Bounds on the lowest ²E₁′ and ⁴A₂′ levels of three electrons on six charges 3/4 (centred pentagon, R = 2.5 bohr)

Three electrons move in the continuum around fixed point charges: X(2), X(3), X(4), X(5) and X(6) go round a regular pentagon, at a distance R from X(1) at its centre, where R = 2.5. In atomic units Ĥ = h₁ + h₂ + h₃ + 1/r₁₂ + 1/r₁₃ + 1/r₂₃, with h = −∇²/2 − (3/4)/r_X(1) − (3/4)/r_X(2) − (3/4)/r_X(3) − (3/4)/r_X(4) − (3/4)/r_X(5) − (3/4)/r_X(6). Energies omit the Coulomb energy among the centres, 5·(9/16)/2.5 + 5·(9/16)/2.939 + 5·(9/16)/4.755 ≈ 2.673. The point group is D5h, with X(1) at (0, 0, 0) and X(2) at (2.50, 0, 0) and the others placed by symmetry. In each of the sectors ²E₁′ (transforming like x) and ⁴A₂′, the levels are E₀ ≤ E₁ ≤ …, with each multiplet counted once. Enclose E₀.

Bounds are rounded outwards (lower ones and ρ down, upper ones up). Percentage gaps come from the printed numbers.

The simplest bound unites the centres. With the hydrogen-like g_A = −∇²/2 − 4.5/r_A, h = (1/6)g_X(1) + (1/6)g_X(2) + (1/6)g_X(3) + (1/6)g_X(4) + (1/6)g_X(5) + (1/6)g_X(6), so dropping the repulsion and filling each g's shells gives at least −22.78125 for doublets (1s² 2s) and −15.1875 for quartets (1s 2s 2p). The states of h below −0.54 are counted by the eigenvalues above 1 of its Birman–Schwinger kernel. Expanding that in 1224 Sturmians, with a bound on the rest, shows that eigenvalue number 24 is at most 0.958, so there are only 23: 4×a₁′ + 3×e₁′ + 3×a₂″ + 3×e₂′ + e₁″ + e₂″. Gaussian orbitals |i⟩ approximate those, and e₁″ + a₁′ + e₁′ + e₂′ more allow for correlation. Bounds on their residuals prove h ≥ Σ eᵢ|i⟩⟨i| − 0.54(1 − P), where P projects on all 30. These are the main ones used below, with their radius about the centre of charge, their mean inverse distance from each kind of centre (which shows where they sit) and their e:

orbital | √⟨r²⟩ | ⟨1/r_X(1)⟩ | ⟨1/r_X(2)⟩ | e
1a₁′ | 1.84 | 0.84 | 0.41 | −1.7694
1e₁′ | 2.62 | 0.45 | 0.43 | −1.4043
2a₁′ | 2.98 | 0.65 | 0.38 | −1.1232
1a₂″ | 2.75 | 0.45 | 0.32 | −1.0996
1e₂′ | 3.1 | 0.37 | 0.42 | −1.0990
1e₁″ | 3.6 | 0.32 | 0.29 | −0.8273
2e₁′ | 4.6 | 0.31 | 0.26 | −0.7433

Without repulsion a configuration has its bare energy, the sum of its e. Bazley's projection restores part of the repulsion: by Cauchy–Schwarz, 1/r₁₂ is at least the operator that is (Q r₁₂ Q)⁻¹ on a set Q of orbital pairs and 0 elsewhere. One use of it is to split Ĥ into pairs, as half the sum of hᵢ + hⱼ + 2/rᵢⱼ. Each term is then above −2.578 (³E₁′) as a triplet and −2.719 (¹A₁′) as a singlet. That gives (3/4)(−2.578 − 2.719) ≥ −3.973 for doublets, which have on average 3/2 pairs of each kind, and (3/2)(−2.578) ≥ −3.867 for quartets, whose three pairs are all triplets. With the three projected repulsions kept together, a state with an electron outside P is only known to lie above the other two electrons' bound plus that electron's −0.54. That is a ceiling on the bounds, at −3.083 − 0.54 = −3.623 for doublets and −2.862 − 0.54 = −3.402 for quartets. With all pairs in Q, the sectors with the lowest bounds are:

sector | lowest configuration | bare | configurations | E₀ ≥
²E₁′ | (1a₁′)² 1e₁′ | −1.7694 − 1.7694 − 1.4043 = −4.9431 | 957 | −3.837
²E₂′ | (1a₁′)² 1e₂′ | −1.7694 − 1.7694 − 1.0990 = −4.6378 | 954 | −3.638
²A₁′ | (1a₁′)² 2a₁′ | −1.7694 − 1.7694 − 1.1232 = −4.6620 | 522 | ceiling
²A₂″ | (1a₁′)² 1a₂″ | −1.7694 − 1.7694 − 1.0996 = −4.6384 | 464 | ceiling
²A₂′ | 1a₁′ (1e₁′)² | −1.7694 − 1.4043 − 1.4043 = −4.5780 | 437 | ceiling
⁴A₂′ | 1a₁′ (1e₁′)² | −1.7694 − 1.4043 − 1.4043 = −4.5780 | 224 | −3.672
⁴E₂′ | 1a₁′ 1e₁′ 1e₂′ | −1.7694 − 1.4043 − 1.0990 = −4.2727 | 416 | −3.428
⁴E₁′ | 1a₁′ 1e₁′ 2a₁′ | −1.7694 − 1.4043 − 1.1232 = −4.2969 | 418 | −3.407
⁴E₁″ | 1a₁′ 1e₁′ 1a₂″ | −1.7694 − 1.4043 − 1.0996 = −4.2733 | 395 | ceiling
⁴A₂″ | 1a₁′ 1e₁′ 1e₁″ | −1.7694 − 1.4043 − 0.8273 = −4.0010 | 197 | ceiling

The next bare energies in ²E₁′ are 1a₁′ 1e₁′ 2a₁′ at −4.2969, (1a₁′)² 2e₁′ at −4.2821 and 1a₁′ 1e₁′ 1e₂′ at −4.2727. The next bare energies in ⁴A₂′ are 1a₁′ (1e₂′)² at −3.9674, (1e₁′)² 2a₁′ at −3.9318 and 1a₁′ 1e₁′ 2e₁′ at −3.9170. With Q limited to pairs of the lowest orbitals (39 s in all), the ceiling and the first two levels' bounds are:

orbitals | ²E₁′ ceiling | E₀ ≥ | E₁ ≥ | ⁴A₂′ ceiling | E₀ ≥ | E₁ ≥
3 | −3.647 | −4.004 | −3.980 | −3.433 | −3.968 | −3.708
4 | −3.635 | −3.972 | −3.968 | −3.413 | −3.968 | −3.705
5 | −3.633 | −3.972 | −3.968 | −3.413 | −3.968 | −3.705
9 | −3.632 | −3.855 | −3.835 | −3.409 | −3.686 | −3.613
14 | −3.629 | −3.848 | −3.671 | −3.405 | −3.680 | −3.447
23 | −3.627 | −3.845 | ceiling | −3.404 | −3.678 | ceiling
26 | −3.625 | −3.843 | ceiling | −3.404 | −3.677 | ceiling
30 | −3.623 | −3.837 | ceiling | −3.402 | −3.672 | ceiling

For a normalized ψ of K symmetrized correlated Gaussians, λ = ⟨Ĥ⟩ is an upper bound and r = (Ĥ − λ)ψ is the residual. If λ < ρ ≤ E₁, then (Ĥ − E₀)(Ĥ − ρ) ≥ 0, which gives Temple's E₀ ≥ λ − ‖r‖²/(ρ − λ). Even with half its kinetic energy, h is certified to stay above −2.2. So with T the electrons' kinetic energy and any s > 0, Ĥ + c ≥ (T + s)/2 for c = 6.6 + s/2. Dividing the product by Ĥ + c discounts the residual's short wavelengths, and gives the weighted bound E₀ ≥ λ − μ(ρ + c)/(ρ − λ) for a certified μ ≥ 2⟨r|(T + s)⁻¹|r⟩. Both norms are rounded up far enough to cover the rounding of λ.

²E₁′ has ρ = −3.623, s = 1 and c = 7.1:

K | λ | ‖r‖² | μ | Temple's bound | weighted bound | seconds
1 | −3.692 | 0.540 | 0.175 | −11.52 | −12.511 | 0.3
2 | −3.742 | 0.485 | 0.117 | −7.82 | −7.161 | 0.7
4 | −3.770 | 0.413 | 0.0711 | −6.58 | −5.452 | 1.7
8 | −3.796 | 0.276 | 0.0334 | −5.40 | −4.468 | 4.6
16 | −3.808 | 0.192 | 0.0160 | −4.85 | −4.109 | 13
32 | −3.813 | 0.162 | 0.00662 | −4.666 | −3.935 | 46
64 | −3.8158 | 0.0828 | 0.00224 | −4.246 | −3.8562 | 170

In the last row ρ − λ = 0.1928, so the weighted bound subtracts 0.00224·3.477/0.1928 ≤ 0.0404.

⁴A₂′ has ρ = −3.402, s = 1 and c = 7.1:

K | λ | ‖r‖² | μ | Temple's bound | weighted bound | seconds
1 | −3.587 | 0.461 | 0.116 | −6.08 | −5.906 | 0.4
2 | −3.627 | 0.370 | 0.0571 | −5.28 | −4.566 | 0.7
4 | −3.647 | 0.268 | 0.0267 | −4.75 | −4.051 | 1.8
8 | −3.656 | 0.176 | 0.0130 | −4.349 | −3.846 | 4.3
16 | −3.6616 | 0.109 | 0.00365 | −4.082 | −3.7136 | 14
32 | −3.6628 | 0.0680 | 0.00127 | −3.924 | −3.6809 | 45
64 | −3.66330 | 0.0357 | 0.000318 | −3.800 | −3.66781 | 180

In the last row ρ − λ = 0.26130, so the weighted bound subtracts 0.000318·3.698/0.26130 ≤ 0.00451.

Here are the lower bounds together. In brackets is each one's gap to the best upper bound, relative to the ionization energy (the ion's ground energy, from a separate trial function, less this level's upper bound: −3.070 + 3.815 = 0.745 for ²E₁′) and the mean electron repulsion (0.845 for ⁴A₂′).

method | ²E₁′ | ⁴A₂′
united centres | −22.782 (2546%) | −15.188 (1364%)
bare | −4.9431 (151%) | −4.5780 (108%)
pairs | −3.973 (21%) | −3.867 (24%)
Bazley, 30 orbitals | −3.837 (2.8%) | −3.672 (1.0%)
Temple | −4.246 (58%) | −3.800 (16%)
weighted | −3.8562 (5.4%) | −3.66781 (0.53%)
E₀ ∈ | [−3.837, −3.8158] | [−3.66781, −3.66330]

⁴A₂′ − ²E₁′ is in [0.14799, 0.17370], and the first row whose bound on ⁴A₂′ proves that order is "Bazley, 30 orbitals". Adding at most 2.674 for the centres puts ²E₁′ below −1.141, at least 0.297 below separated centres with one 1s electron on a charge 3/4, one 1s electron on another charge 3/4 and one 1s electron on another charge 3/4 (−9/32 − 9/32 − 9/32 = −0.84375), which is not the only way to break up. Adding at most 2.674 for the centres puts ⁴A₂′ below −0.989, at least 0.145 below separated centres with one 1s electron on a charge 3/4, one 1s electron on another charge 3/4 and one 1s electron on another charge 3/4. The lowest doublet is ²E₁′, as the same methods give ²E₂′ ≥ −3.638 and at least −3.623 in every other sector. The lowest quartet is ⁴A₂′, as the same methods give ⁴E₂′ ≥ −3.428, ⁴E₁′ ≥ −3.407 and at least −3.402 in every other sector. The last trial functions have these means, which are not bounds (Σ runs over the electrons or their pairs, and equivalent centres are averaged):

state | kinetic energy | r₁₂ | Σ1/rᵢⱼ | Σ1/r_X(1) | Σ1/r_X(2)
²E₁′ | 1.078 | 3.66 | 0.979 | 1.707 | 1.225
⁴A₂′ | 1.252 | 3.98 | 0.845 | 1.500 | 1.236